Effective mass along ∇x from the ground state's density, in an orthorhombic lattice with space group Pna2₁

In the infinite continuum, H = −∇² + (∇²√ρ)/√ρ has ground state √ρ, where

ρ = 1 − 0.5 C₁ + 0.25 C₂ − 0.5 C₃ + 0.35 C₄
C₁ = sin y sin z
C₂ = sin y cos z
C₃ = cos x cos y
C₄ = sin x cos y sin z

The coordinates are the phases of the reciprocal basis vectors, in which ∇² = ∂x² + 1.5∂y² + 0.5∂z². For small k along ∇x the lowest band is φ|k|². Bound φ = m/m*, which is also a mean-field condensate's superfluid fraction at this density.

Bounds and percentage ranges are rounded outwards (lower limits down, upper ones up). Percentages come from the printed numbers.

For periodic u, the state √ρ exp(iκ(x + u)) has energy κ²J, where J = ⟨ρ|∇(x + u)|²⟩ is a mean over the cell. The best u is exact to order κ², so φ = min J. Subdividing the cell proves 0.18 ≤ ρ ≤ 1.82, so φ ≥ 0.18. By Cauchy–Schwarz, any conserved current also gives a lower bound. A uniform one gives φ ≥ 1/⟨1/ρ⟩ ≥ 0.80, and straight streamlines (Leggett) the mean of each line's harmonic mean, φ ≥ 0.91. At fixed x, ρ averages to 1, so no u(x) improves on φ ≤ 1.

Any u has a residual r = ∇·ρ∇(x + u), and correcting it would lower J by exactly ⟨r (−∇·ρ∇)⁻¹ r⟩. Replacing ρ there by its extremes puts the minimum between J − R/0.18 and J − R/1.82, where R = ⟨r (−∇²)⁻¹ r⟩. These 15 waves are needed, with −∇²f = tf:

wave | t | mean square
f₁ = sin x cos y | 2.5 | 1/4
f₂ = cos x cos y sin z | 3 | 1/8
f₃ = sin z | 0.5 | 1/2
f₄ = sin 2x | 4 | 1/2
f₅ = cos 2x sin z | 4.5 | 1/4
f₆ = sin 2x cos 2z | 6 | 1/4
f₇ = cos 2y sin z | 6.5 | 1/4
f₈ = cos x sin 2y | 7 | 1/4
f₉ = sin x sin 2y cos z | 7.5 | 1/8
f₁₀ = sin x sin 2y sin z | 7.5 | 1/8
f₁₁ = cos x sin 2y sin 2z | 9 | 1/8
f₁₂ = cos x sin 2y cos 2z | 9 | 1/8
f₁₃ = sin 2x cos 2y | 10 | 1/4
f₁₄ = cos 2x cos 2y sin z | 10.5 | 1/8
f₁₅ = sin 2x cos 2y cos 2z | 12 | 1/8

∇x·∇C₁ = 0, ∇x·∇C₂ = 0, ∇x·∇C₃ = −f₁ and ∇x·∇C₄ = f₂. So u = 0 has r = 0.5 f₁ + 0.35 f₂ and R = 0.5²×(1/4)/2.5 + 0.35²×(1/8)/3 ≈ 0.03010, giving 0.832 ≤ φ ≤ 0.984, which gains nothing from below. Next vary u in f₁ and f₂.

−∇·(C₁∇f₁) = 2 f₁₀
−∇·(C₂∇f₁) = 2 f₉
−∇·(C₃∇f₁) = (1/2) f₄ + (5/4) f₁₃
−∇·(C₄∇f₁) = −(1/2) f₅ + (3/4) f₇ − (5/4) f₁₄
−∇·(C₁∇f₂) = f₈ − (5/4) f₁₂
−∇·(C₂∇f₂) = (5/4) f₁₁
−∇·(C₃∇f₂) = (1/8) f₃ + (5/8) f₅ + (7/8) f₇ + (11/8) f₁₄
−∇·(C₄∇f₂) = (1/4) f₄ − (3/8) f₆ + (5/8) f₁₃ − (3/4) f₁₅

With coefficients c₁ and c₂, J = 1 − 0.25 c₁ − 0.0875 c₂ + 0.625 c₁² + 0.375 c₂². Near its minimum, u = 0.2 f₁ + 0.12 f₂ has J ≈ 0.9699 and
r = −0.01 f₂ + 0.0075 f₃ + 0.0395 f₄ + 0.0725 f₅ + 0.01575 f₆ + 0.06 f₈ − 0.1 f₉ + 0.2 f₁₀ − 0.0375 f₁₁ − 0.075 f₁₂ + 0.09875 f₁₃ + 0.17 f₁₄ + 0.0315 f₁₅.
Then R ≈ 0.002216 (its largest parts being 30% from f₁₀, 16% from f₁₄ and 13% from f₅), so 0.957 ≤ φ ≤ 0.969. The best u has the symmetry of ∇x·∇ρ, and all such waves up to a cutoff give:

symmetrized waves in u | J ≤ | φ ≥ | φ ≤ | width/(1 − φ) | time
6 with t ≤ 3 | 0.970 | 0.957 | 0.969 | 37% | 0.9 ms
15 with t ≤ 4.5 | 0.9694 | 0.9595 | 0.9684 | 27% | 0.7 ms
33 with t ≤ 9 | 0.9681 | 0.9642 | 0.9678 | 11% | 0.9 ms
76 with t ≤ 15.5 | 0.96740 | 0.96653 | 0.96732 | 2.4% | 2 ms
173 with t ≤ 27 | 0.96723 | 0.96710 | 0.96722 | 0.37% | 4 ms
392 with t ≤ 46.5 | 0.967198 | 0.967184 | 0.967196 | 0.037% | 10 ms

So 1.033916 ≤ m*/m ≤ 1.033930. Second order in ρ − 1 gives 1 − 0.03010, which is provably too high, by 8.2% to 8.3% of 1 − φ. Along ∇y, φ lies in [0.8843, 0.8844], so that direction is heavier. Along ∇z, φ lies in [0.9762, 0.9763], so that direction is lighter.

Changing the modulation gives:

ρ | second order | certified φ
1 − 0.25 C₁ + 0.125 C₂ − 0.25 C₃ + 0.175 C₄ | 0.9925 | [0.9923, 0.9924]
1 + 0.25 C₂ − 0.5 C₃ + 0.35 C₄ | 0.9699 | [0.9684, 0.9685]
1 − 0.5 C₁ − 0.5 C₃ + 0.35 C₄ | 0.9699 | [0.9674, 0.9675]
1 − 0.5 C₁ + 0.25 C₂ + 0.35 C₄ | 0.9949 | [0.9945, 0.9946]
1 − 0.5 C₁ + 0.25 C₂ − 0.5 C₃ | 0.9750 | [0.9731, 0.9732]